The anatomy of a DQG certificate for formyl fluoride (CHOF), (6e, 6o)

The model geometry is planar Cs, with these bond lengths in Å: C–F 1.33; C–O 1.18; C–H 1.11. Angles: O–C–F 123°, H–C–F 110°. H is the Coulomb Hamiltonian of 6 electrons in the 6 natural orbitals of a ¹A′ CASSCF/cc-pVDZ solution, with 9 inner orbitals (8 a′, 1 a″) kept full. This finite model is defined by its integrals in double precision, and its lower bounds say nothing about the continuum.

Orbitals (Cs labels; main atomic weights):
1 (a′): σ(C–O, C–H); O 2p 41%, C 2s 30%
2 (a′): σ(C–O, C–H); C 2p 42%, H 1s 28%
3 (a″): π(C–O); O 2p 65%, C 2p 33%
4 (a″): π*(C–O); C 2p 60%, O 2p 33%
5 (a′): σ*(C–O, C–H); C 2s 43%, H 1s 27%
6 (a′): σ*(C–O, C–H); C 2p 42%, H 1s 25%, non-valence 11%

The determinant Φ with occupations |222000⟩ lies at −212.7599 hartree. E is H's lowest singlet eigenvalue, in millihartree (mEh) from there, and −E will be called the correlation energy. Which spin and symmetry blocks of the D, Q and G conditions carry the lower bound, and which squares hold its slack?

Energy bounds are rounded outwards (lower ones down, upper ones up). The gaps and percentages that follow come from the printed numbers, except the channels' shares in Φ and Ψ, which are rounded to add up to 100%.

⟨H⟩ is linear in the one- and two-electron density matrices (the moments), so its minimum under conditions that every state obeys is a lower bound, here certified in interval arithmetic. The minimizing moments are called the optimum. With annihilators a, occupations n = a†a and their total N, ⟨B†B⟩ ≥ 0 for any linear combination B of monomials aa (D), a†a† (Q) or a†a (G). For aaa (T1) or a†aa (T2), the three-electron terms cancel in ⟨B†B + BB†⟩ ≥ 0. T2′ is ⟨B†B + CC†⟩ ≥ 0, where C is of type a†aa and B adds single annihilators to it. The moments are spin-invariant, and obey the sum rules ⟨X(N − 6)⟩ = ⟨XS_z⟩ = 0 for X = 1 or a†a. So the 6 electrons form 6 singlet and 9 triplet pairs, as do the 6 holes. The singlet operators are P(p,q) = (a_p↑a_q↓ + a_q↑a_p↓)/√2, P(p,p) = a_p↑a_p↓ and C(p,q) = (a†_p↑a_q↑ + a†_p↓a_q↓)/√2, and the triplets are represented by R(p,q) = a_p↑a_q↑ and M(p,q) = a†_p↑a_q↓. Each condition thus splits into a singlet and a triplet channel, which are matrices with a row for each operator.

Full CI (95 ¹A′ functions) gives a state Ψ with the leading weights |222000⟩ 0.952, |220200⟩ 0.022, |121110⟩ 0.0051, |112011⟩ 0.0049, |211101⟩ 0.0036, |202002⟩ 0.0023 and occupations 1.983, 1.978, 1.942, 0.058, 0.022, 0.017. Ψ proves E ≤ −90.3354 and is numerically exact, so a lower bound's gap to that is its own slack. DQG gives E ≥ −96.30 in 0.04 s, a gap of 5.9646 mEh, or 6.6% of the correlation energy.

The multipliers found write H − L = Σ w B†B, with L the bound and w ≥ 0 in mEh, up to the sum rules and the spin average. So in Φ the squares add up to −L = 96.3 mEh. These are the largest, with the leading terms of each normalized B (all such details are uncertified).
block | terms of B that annihilate Φ | its other terms | w | ⟨B†B⟩ in Φ | product
G singlet A′ | 0.43 C(1,5) + 0.39 C(2,5) − 0.39 C(3,4) + … | −0.14 C(4,3) − 0.10 C(3,3) + 0.09 C(2,2) − 0.06 C(6,2) + 0.05 C(5,1) + … | 1760 | 0.028 | 49.3
G triplet A′ | 0.60 M(1,5) − 0.49 M(2,6) − 0.46 M(3,4) + … | 0.10 M(4,3) − 0.06 M(5,1) + 0.05 M(6,2) + 0.02 M(6,1) + … | 656 | 0.016 | 10.5
G singlet A′ | 0.52 C(2,6) − 0.49 C(1,5) + 0.37 C(5,6) + … | 0.10 C(2,2) − 0.08 C(3,3) + 0.06 C(6,2) − 0.05 C(5,1) + 0.04 C(4,3) + … | 1019 | 0.0088 | 8.97
G singlet A′ | 0.78 C(3,4) + 0.33 C(5,6) − 0.31 C(2,6) + … | −0.11 C(1,1) + 0.10 C(3,3) + 0.09 C(4,3) − 0.05 C(5,2) − 0.03 C(5,1) + … | 366 | 0.012 | 4.39
That is 76% of the sum.

In Ψ they add up to the gap, and the bound would be exact if every B annihilated Ψ. These are the largest there.
block | terms of B that annihilate Φ | its other terms | w | ⟨B†B⟩ in Ψ | product
G singlet A′ | 0.43 C(1,5) + 0.39 C(2,5) − 0.39 C(3,4) + … | −0.14 C(4,3) − 0.10 C(3,3) + 0.09 C(2,2) − 0.06 C(6,2) + 0.05 C(5,1) + … | 1760 | 0.00040 | 0.704
G singlet A″ | 0.49 C(1,3) + 0.46 C(4,6) − 0.39 C(2,3) + … | 0.01 C(4,1) + … | 125 | 0.0052 | 0.650
G singlet A″ | 0.55 C(4,5) + 0.43 C(1,4) − 0.40 C(4,6) + … | −0.02 C(4,2) + 0.02 C(4,1) − 0.02 C(5,3) + … | 583 | 0.0011 | 0.641
G triplet A′ | 0.57 M(5,6) − 0.50 M(1,2) + 0.44 M(6,5) + … | none above 0.01 | 596 | 0.00096 | 0.572
That is 43% of the sum.

Each channel's share of those two sums, over all its squares before rounding, and the bound without it:
channel | rows | in Φ | in Ψ | E ≥ without it | factor on the gap
D singlet | 21 | 7% | 5% | −98.65 | ×1.39
D triplet | 15 | < 1% | 4% | −96.44 | ×1.02
Q singlet | 21 | 7% | 7% | −98.11 | ×1.30
Q triplet | 15 | < 1% | 5% | −96.55 | ×1.04
G singlet | 36 | 70% | 63% | −309 | ×36.7
G triplet | 36 | 16% | 16% | −101.93 | ×1.94

Without the G singlet, the optimum violates G, for example on orbitals 1 [σ(C–O, C–H)], 3 [π(C–O)], 4 [π*(C–O)] and 5 [σ*(C–O, C–H)]. Take B₁ = a†₄↑a₃↑, B₂ = a†₁↑a₅↑ and B₃ = a†₁↓a₅↓.
rounded mean of | Ψ | optimum
B₁†B₁ = n₃↑(1−n₄↑) = n₃↑ − n₃↑n₄↑ | 0.970 | 0.949
B₂†B₂ = (1−n₁↑)n₅↑ = n₅↑ − n₁↑n₅↑ | 0.006 | 0.045
B₃†B₃ = (1−n₁↓)n₅↓ = n₅↓ − n₁↓n₅↓ | 0.006 | 0.045
B₁†B₂ = a†₃↑a₄↑a†₁↑a₅↑ = −a†₁↑a†₃↑a₅↑a₄↑ | 0.018 | 0.211
B₁†B₃ = a†₃↑a₄↑a†₁↓a₅↓ = −a†₁↓a†₃↑a₅↓a₄↑ | 0.041 | 0.211
B₂†B₃ = a†₅↑a₁↑a†₁↓a₅↓ = −a†₁↓a†₅↑a₅↓a₁↑ | 0.002 | 0.000
For B = B₁ − 2B₂ − 2B₃, the last column gives ⟨B†B⟩ = 0.949 + 4×0.045 + 4×0.045 − 4×0.211 − 4×0.211 + 8×0.000 = −0.379, against 0.798 in Ψ.

Without the G triplet, the optimum violates G, for example on orbitals 1, 2 [σ(C–O, C–H)] and 5, 6 [σ*(C–O, C–H)]. Take B₁ = a†₂↑a₁↓, B₂ = a†₁↑a₂↓ and B₃ = a†₅↑a₆↓.
rounded mean of | Ψ | optimum
B₁†B₁ = n₁↓(1−n₂↑) = n₁↓ − n₁↓n₂↑ | 0.0081 | 0.0047
B₂†B₂ = (1−n₁↑)n₂↓ = n₂↓ − n₁↑n₂↓ | 0.0060 | 0.0040
B₃†B₃ = (1−n₅↑)n₆↓ = n₆↓ − n₅↑n₆↓ | 0.0054 | 0.0034
B₁†B₂ = a†₁↓a₂↑a†₁↑a₂↓ = −a†₁↑a†₁↓a₂↓a₂↑ | −0.0031 | −0.0036
B₁†B₃ = a†₁↓a₂↑a†₅↑a₆↓ = a†₁↓a†₅↑a₆↓a₂↑ | 0.0002 | 0.0022
B₂†B₃ = a†₂↓a₁↑a†₅↑a₆↓ = a†₂↓a†₅↑a₆↓a₁↑ | 0.0023 | 0.0041
For B = B₁ + B₂ − B₃, the last column gives ⟨B†B⟩ = 0.0047 + 0.0040 + 0.0034 − 2×0.0036 − 2×0.0022 − 2×0.0041 = −0.0077, against 0.0083 in Ψ.

Without the D singlet, the optimum violates D, for example on orbitals 3 [π(C–O)], 4 [π*(C–O)] and 6 [σ*(C–O, C–H)]. Take B₁ = a₃↓a₃↑, B₂ = a₄↓a₄↑ and B₃ = a₆↓a₆↑.
rounded mean of | Ψ | optimum
B₁†B₁ = n₃↑n₃↓ | 0.965 | 0.963
B₂†B₂ = n₄↑n₄↓ | 0.023 | 0.027
B₃†B₃ = n₆↑n₆↓ | 0.003 | 0.001
B₁†B₂ = a†₃↑a†₃↓a₄↓a₄↑ | −0.147 | −0.158
B₁†B₃ = a†₃↑a†₃↓a₆↓a₆↑ | −0.005 | −0.023
B₂†B₃ = a†₄↑a†₄↓a₆↓a₆↑ | 0.002 | −0.006
For B = B₁ + 4B₂ + 4B₃, the last column gives ⟨B†B⟩ = 0.963 + 16×0.027 + 16×0.001 − 8×0.158 − 8×0.023 − 32×0.006 = −0.229, against 0.229 in Ψ.

Without the Q singlet, the optimum violates Q, for example on orbitals 1 [σ(C–O, C–H)], 3 [π(C–O)] and 4 [π*(C–O)]. Take B₁ = a†₄↑a†₄↓, B₂ = a†₃↑a†₃↓ and B₃ = a†₁↑a†₁↓.
rounded mean of | Ψ | optimum
B₁†B₁ = (1−n₄↑)(1−n₄↓) = 1 − n₄↑ − n₄↓ + n₄↑n₄↓ | 0.965 | 0.965
B₂†B₂ = (1−n₃↑)(1−n₃↓) = 1 − n₃↑ − n₃↓ + n₃↑n₃↓ | 0.023 | 0.025
B₃†B₃ = (1−n₁↑)(1−n₁↓) = 1 − n₁↑ − n₁↓ + n₁↑n₁↓ | 0.003 | 0.000
B₁†B₂ = a₄↓a₄↑a†₃↑a†₃↓ = a†₃↑a†₃↓a₄↓a₄↑ | −0.147 | −0.155
B₁†B₃ = a₄↓a₄↑a†₁↑a†₁↓ = a†₁↑a†₁↓a₄↓a₄↑ | −0.020 | −0.047
B₂†B₃ = a₃↓a₃↑a†₁↑a†₁↓ = a†₁↑a†₁↓a₃↓a₃↑ | 0.004 | −0.001
For B = B₁ + 4B₂ + 5B₃, the last column gives ⟨B†B⟩ = 0.965 + 16×0.025 + 25×0.000 − 8×0.155 − 10×0.047 − 40×0.001 = −0.385, against 0.192 in Ψ.

Without the Q triplet, the optimum violates Q, for example on orbitals 1, 2 [σ(C–O, C–H)], 3 [π(C–O)], 4 [π*(C–O)] and 5, 6 [σ*(C–O, C–H)]. Take B₁ = a†₂↑a†₆↑, B₂ = a†₁↑a†₅↑ and B₃ = a†₃↑a†₄↑.
rounded mean of | Ψ | optimum
B₁†B₁ = (1−n₂↑)(1−n₆↑) = 1 − n₂↑ − n₆↑ + n₂↑n₆↑ | 0.00470 | 0.00390
B₂†B₂ = (1−n₁↑)(1−n₅↑) = 1 − n₁↑ − n₅↑ + n₁↑n₅↑ | 0.00298 | 0.00331
B₃†B₃ = (1−n₃↑)(1−n₄↑) = 1 − n₃↑ − n₄↑ + n₃↑n₄↑ | 0.00099 | 0.00137
B₁†B₂ = a₆↑a₂↑a†₁↑a†₅↑ = a†₁↑a†₅↑a₆↑a₂↑ | 0.00288 | 0.00265
B₁†B₃ = a₆↑a₂↑a†₃↑a†₄↑ = a†₃↑a†₄↑a₆↑a₂↑ | −0.00012 | 0.00058
B₂†B₃ = a₅↑a₁↑a†₃↑a†₄↑ = a†₃↑a†₄↑a₅↑a₁↑ | 0.00079 | 0.00204
For B = B₁ − 2B₂ + 2B₃, the last column gives ⟨B†B⟩ = 0.00390 + 4×0.00331 + 4×0.00137 − 4×0.00265 + 4×0.00058 − 8×0.00204 = −0.00198, against 0.00226 in Ψ.

Dropping a single symmetry block of G gives these lower bounds, and factors on the gap.
symmetry | rows | singlet | triplet
A′ | 20 | −309 (×36.7) | −101.58 (×1.89)
A″ | 16 | −101.77 (×1.92) | −96.34 (×1.01)

Adding three-index channels to DQG, one at a time:
added | rows | E ≥ | gap closed | seconds
T1 doublet | 70 | −91.614 | 79% | 0.07
T1 quartet | 20 | −95.00 | 22% | 0.05
T2′ doublet | 222 | −90.5084 | 97% | 0.3
T2′ quartet | 90 | −91.753 | 76% | 0.08
all four | 402 | −90.5059 | 97% | 0.4